Two protons and five neutrons in the 0g9/2 shell with J = 0 and J = 9 pairing: bounds on the lowest I = 23/2, T = 3/2 level

Two protons and five neutrons occupy one j = 9/2 orbit, a finite basis of 20 states, as in the simplest model of ⁸⁷Mo on a ⁸⁰Zr core. In MeV,
H = −n₀ − n₉,
where n_J counts the pairs of angular momentum J = 0, …, 9 (isospin 1 for even J, 0 for odd). Bound E, the lowest of the 31 levels with total spin I = 23/2 and isospin T = 3/2.

Bounds are rounded outwards (lower ones down, upper ones up), and the certificate's collected terms down. Gaps and percentages come from the printed numbers.

⟨H⟩ depends only on the mean n_J ≥ 0, so minimizing it under any conditions that every state obeys bounds E from below. There are 7·6/2 = 21 pairs, so E ≥ 21·(−1) = −21. Written as a sum over pairs, T² fixes Y = n₀ + n₂ + n₄ + n₆ + n₈ at T(T + 1)/2 + 3·7·5/8 = 15. Likewise I² fixes X = 2 n₁ + 6 n₂ + 12 n₃ + 20 n₄ + 30 n₅ + 42 n₆ + 56 n₇ + 72 n₈ + 90 n₉ at I(I + 1) + 7·5·j(j + 1) = 575/4 + 3465/4 = 1010. These sum rules give −14.48, at n₀ = 305/36, n₈ = 235/36 and n₉ = 6.

The square of the rank-k multipole operator (k = 2, …, 9) can't be negative. Recoupled into pairs, it is G_k = 7 + 2 Σ R_k(J) n_J ≥ 0, with R_k(J) = −10(−1)^J{9/2 9/2 J; 9/2 9/2 k} (a 6j symbol). The isovector one (k ≥ 1) is G′_k = 21 + 2 (Σ_(J even) − 3 Σ_(J odd)) R_k(J) n_J ≥ 0. The SO(5) quasi-spin Casimir gives n₀ = [(7 − v)(19 − v)/4 + t(t + 1) − 15/4]/10 at seniority v and reduced isospin t. State counting allows (v, t) = (3, 1/2), (5, 3/2), (5, 1/2) and (7, 3/2), with n₀ = 13/10, 7/10, 2/5 and 0, so n₀ ≤ 13/10.

Of these 18 inequalities the minimum violates eight. Each step imposes the violated one that raises the bound most. Only the closest runners-up are named, and bounds come from the unrounded minima.
1. Imposing n₀ ≤ 13/10 gives E ≥ −7.30, at n₀ = 13/10, n₄ ≈ 4.79, n₆ = 98/11 and n₉ = 6. In its place, G₉ (which was −9.9) would give −9.36, G₅ (which was −13) would give −9.78 and G₇ (which was −10) would give −11.15.
2. G′₁ = 21 − (198 n₀ − 570 n₁ + 174 n₂ − 450 n₃ + 118 n₄ − 234 n₅ + 30 n₆ + 78 n₇ − 90 n₈ + 486 n₉)/99 is −19.5 there. Imposing G′₁ ≥ 0 gives E ≥ −5.94, at n₀ = 13/10, n₁ ≈ 1.37, n₆ ≈ 13.20, n₈ ≈ 0.501 and n₉ ≈ 4.63. In its place, G₇ (which was −3.2) would give no gain and G′₂ (which was −4.5) would give no gain.
3. G₆ = 7 + (858 n₀ + 130 n₁ − 416 n₂ − 160 n₃ + 328 n₄ + 104 n₅ − 365 n₆ + 247 n₇ − 75 n₈ + 9 n₉)/429 is −1.21 there. Imposing G₆ ≥ 0 gains nothing, but moves the minimum to n₀ = 13/10, n₁ ≈ 1.37, n₂ ≈ 1.74, n₆ ≈ 9.37, n₈ ≈ 2.59 and n₉ ≈ 4.63.
4. G′₂ = 21 + (66 n₀ − 174 n₁ + 43 n₂ − 69 n₃ + n₄ + 57 n₅ − 32 n₆ + 96 n₇ − 12 n₈ − 108 n₉)/33 is −6.5 there. Imposing G′₂ ≥ 0 gains nothing, but moves the minimum to n₀ = 13/10, n₁ ≈ 1.37, n₂ ≈ 3.92, n₆ ≈ 4.58, n₈ ≈ 5.20 and n₉ ≈ 4.63.
5. G₃ = 7 − (6006 n₀ + 4550 n₁ + 2093 n₂ − 555 n₃ − 2429 n₄ − 2709 n₅ − 1120 n₆ + 1568 n₇ + 2940 n₈ − 1764 n₉)/3003 is −1.07 there. Imposing G₃ ≥ 0 gains nothing, but moves the minimum to n₀ = 13/10, n₁ ≈ 1.37, n₂ ≈ 3.22, n₄ ≈ 1.44, n₆ ≈ 3.60, n₈ ≈ 5.43 and n₉ ≈ 4.63.
Now all 18 hold, and G₆ is no longer tight. For a certificate, subtract the conditions with rounded multipliers, collect terms, and give all 21 pairs the lowest coefficient:
H ≥ H − (13/10 − n₀) − 0.0703 G′₁ − 0.54 (Y − 15) + 0.00284 (X − 1010)
≥ 2.4553 − 0.3994 n₀ − 0.3991 n₁ − 0.3995 n₂ − 0.2855 n₃ − 0.3995 n₄ − 0.0810 n₅ − 0.3995 n₆ + 0.2144 n₇ − 0.3995 n₈ − 0.3993 n₉
≥ 2.4553 − 21·0.3995 ≥ −5.94.
Leaving out one group at a time, the linear program falls to −7.30 without the G′_k and to −7.17 without seniority, and can spare the even-rank G_k or the odd-rank G_k.

Trial states in this sector bound E from above. One of greatest G₂, with n_J ≈ 0.75, 0.55, 2.36, 0.71, 2.78, 0.57, 2.80, 1.00, 6.32, 3.17, gives E ≤ −3.91. The best I = 23/2, T = 3/2 vector in 135 determinants (70 ms), with n_J ≈ 1.06, 0.46, 1.99, 0.73, 2.57, 0.60, 3.18, 1.17, 6.20, 3.04, gives E ≤ −4.09. The best vector's excess of 1.85 MeV over −5.94 comes from the certificate's terms (multiplier times value in the unrounded state), led by 0.6139·1.17 for n₇ (39%), 0.0703·8.54 for G′₁ (32%), 1·0.240 for (13/10 − n₀) (13%), 0.3185·0.604 for n₅ (10%) and 0.114·0.728 for n₃ (4%). The other 2% is rounding.

For O of the form a†a†a† (T1) or a†a†a (T2), the three-body terms of O†O + OO† ≥ 0 cancel, which leaves 49 matrix conditions on the n_J, of size ≤ 10. Step 5 violates eleven, above all T2 at rank 5/2 and isospin 1/2. That one implies 10 n₀ − 72 n₁ + 38 n₂ − 16 n₃ + 32 n₄ + 73 n₅ − 5 n₆ + 103 n₇ − 9 n₈ − 30 n₉ ≥ 0, where step 5 has −123, and this cut alone gives −5.85. With all 49, a minimum (uncertified) has n_J ≈ 1.30, 0.56, 2.22, 0.77, 2.79, 0.28, 2.71, 0.51, 5.98, 3.88.
conditions | E ≥ | gap | time
sum rules | −14.48 | 618% | <1 ms
linear program | −5.94 | 110% | 4 ms
+ T1 | −5.94 | 110% | 40 ms
+ T2 | −5.18 | 65% | 0.1 s
Gaps to the upper bound are shares of the 1.68 MeV of binding below −2.41, the mean energy of all T = 3/2 states. So −5.18 ≤ E ≤ −4.09 MeV, with the lower bound from the T2 row, whose own certificate isn't printed.

For 7 nucleons and I = 23/2, each isospin has its own value of Y, and so its own two lower bounds and upper bound:
T | levels | linear program | + T1, T2 | E ≤
1/2 | 47 | −6.93 | −6.05 | −4.94
3/2 | 31 | −5.94 | −5.18 | −4.09
5/2 | 6 | −4.09 | −3.54 | −2.48
The best trial state has T = 1/2, but these figures don't exclude T = 3/2 as the lowest.